Energy bounds for the spin-½ Heisenberg chain with bonds from the substitution A → AAB, B → ABA

An infinite chain has spins Sₙ of length ½ (ħ = 1). A bond of type A adds −Sₙ·Sₙ₊₁ to H, and one of type B adds Sₙ·Sₙ₊₁. The letters are those of the infinite word that A → AAB, B → ABA generates. Bound the ground-state energy per site, e.

Bounds are rounded outwards (lower ones down, upper ones up). Gaps come from the printed bounds.

The word begins AABAABABAAABAABABAAABABA. The letter counts transform by [[2, 2], [1, 1]], with leading eigenvalue 3, so A and B have frequencies 2/3 and 1/3. Counting longer words in the substituted ones gives theirs likewise. Share each term equally among the windows of three spins that hold it. H is the sum of the windows' operators, so e is at least the mean of their lowest levels.

bonds | frequency | operator | lowest level
AA | 1/3 | −0.5 S₁·S₂ − 0.5 S₂·S₃ | −0.25
AB | 1/3 | −0.5 S₁·S₂ + 0.5 S₂·S₃ | −√3/4 ≈ −0.43301
BA | 1/3 | 0.5 S₁·S₂ − 0.5 S₂·S₃ | −√3/4 ≈ −0.43301

So e ≥ −0.3721.

On four spins equal shares give −0.3689. Shares may depend on the word, if they still add up along the chain. These optimized and rounded ones do better:

bonds | frequency | operator | lowest level
AAA | 1/9 | −S₂·S₃ | −0.25
AAB | 2/9 | −S₂·S₃ + 0.5 S₃·S₄ | (1 − 2√7)/8 ≈ −0.53644
ABA | 1/3 | 0 | 0
BAA | 2/9 | 0.5 S₁·S₂ − S₂·S₃ | (1 − 2√7)/8 ≈ −0.53644
BAB | 1/9 | 0.5 S₁·S₂ − S₂·S₃ + 0.5 S₃·S₄ | −√3/2 ≈ −0.86603

So e ≥ −0.3625.

On five spins equal shares give −0.3609. These optimized and rounded ones do better:

bonds | frequency | operator | lowest level
AAAB | 1/9 | −0.4 S₂·S₃ − 0.5 S₃·S₄ + 0.2 S₄·S₅ | −0.3308
AABA | 2/9 | −0.1 S₁·S₂ − 0.3 S₂·S₃ + 0.3 S₃·S₄ − 0.2 S₄·S₅ | −0.3185
ABAA | 2/9 | −0.2 S₁·S₂ + 0.3 S₂·S₃ − 0.3 S₃·S₄ − 0.1 S₄·S₅ | −0.3185
ABAB | 1/9 | −0.2 S₁·S₂ + 0.4 S₂·S₃ − 0.3 S₃·S₄ + 0.1 S₄·S₅ | −0.4168
BAAA | 1/9 | 0.2 S₁·S₂ − 0.5 S₂·S₃ − 0.4 S₃·S₄ | −0.3308
BAAB | 1/9 | 0.2 S₁·S₂ − 0.4 S₂·S₃ − 0.4 S₃·S₄ + 0.2 S₄·S₅ | −(2 + √5)/10 ≈ −0.4236
BABA | 1/9 | 0.1 S₁·S₂ − 0.3 S₂·S₃ + 0.4 S₃·S₄ − 0.2 S₄·S₅ | −0.4168

So e ≥ −0.3548.

From above, cut the chain into blocks in symmetrized ground states, so that cut bonds average to zero. For example, open blocks have ground energies −0.250 for A, −0.750 for B, −0.750 for AAA, −1.105 for AAB, −1.073 for ABA and −1.573 for BAB. Optimized cuts give e ≤ −0.277 for blocks of up to 2 spins, −0.310 for 4, −0.321 for 6, −0.327 for 8, −0.331 for 10, −0.333 for 12 and −0.3346 for 14. With up to six, the main blocks are BAAAB (42% of the spins), ABAAB (20%) and BABAA (15%). After 6 substitutions A and B become blocks of 729 and 729 spins that tile the chain with the frequencies of A and B. On them, matrix-product states of bond dimension 16 have energies of at most −249.71 and −249.31, so the mean energy over the mean length gives e ≤ −0.3423.

In the optimized lower bounds below, each window may pass to the next any operator on their common spins, which can beat the shares printed above. A gap is the distance to −0.3423, as a fraction of |e| ≈ 0.3423.

spins | words | equal shares | gap | optimized | gap | time
3 | 3 | −0.3721 | 8.7% | −0.3721 | 8.7% | 0.09 s
4 | 5 | −0.3689 | 7.8% | −0.3623 | 5.8% | 0.2 s
5 | 7 | −0.3609 | 5.4% | −0.3542 | 3.5% | 0.3 s
6 | 9 | −0.358 | 4.6% | −0.3476 | 1.5% | 0.8 s
7 | 11 | −0.355 | 3.7% | −0.3451 | 0.82% | 1 s
8 | 13 | −0.354 | 3.4% | −0.3443 | 0.58% | 5 s

Hence −0.3443 ≤ e ≤ −0.3423. The lower bound comes from the optimized windows of eight spins in this table, by a separate certificate that is not printed.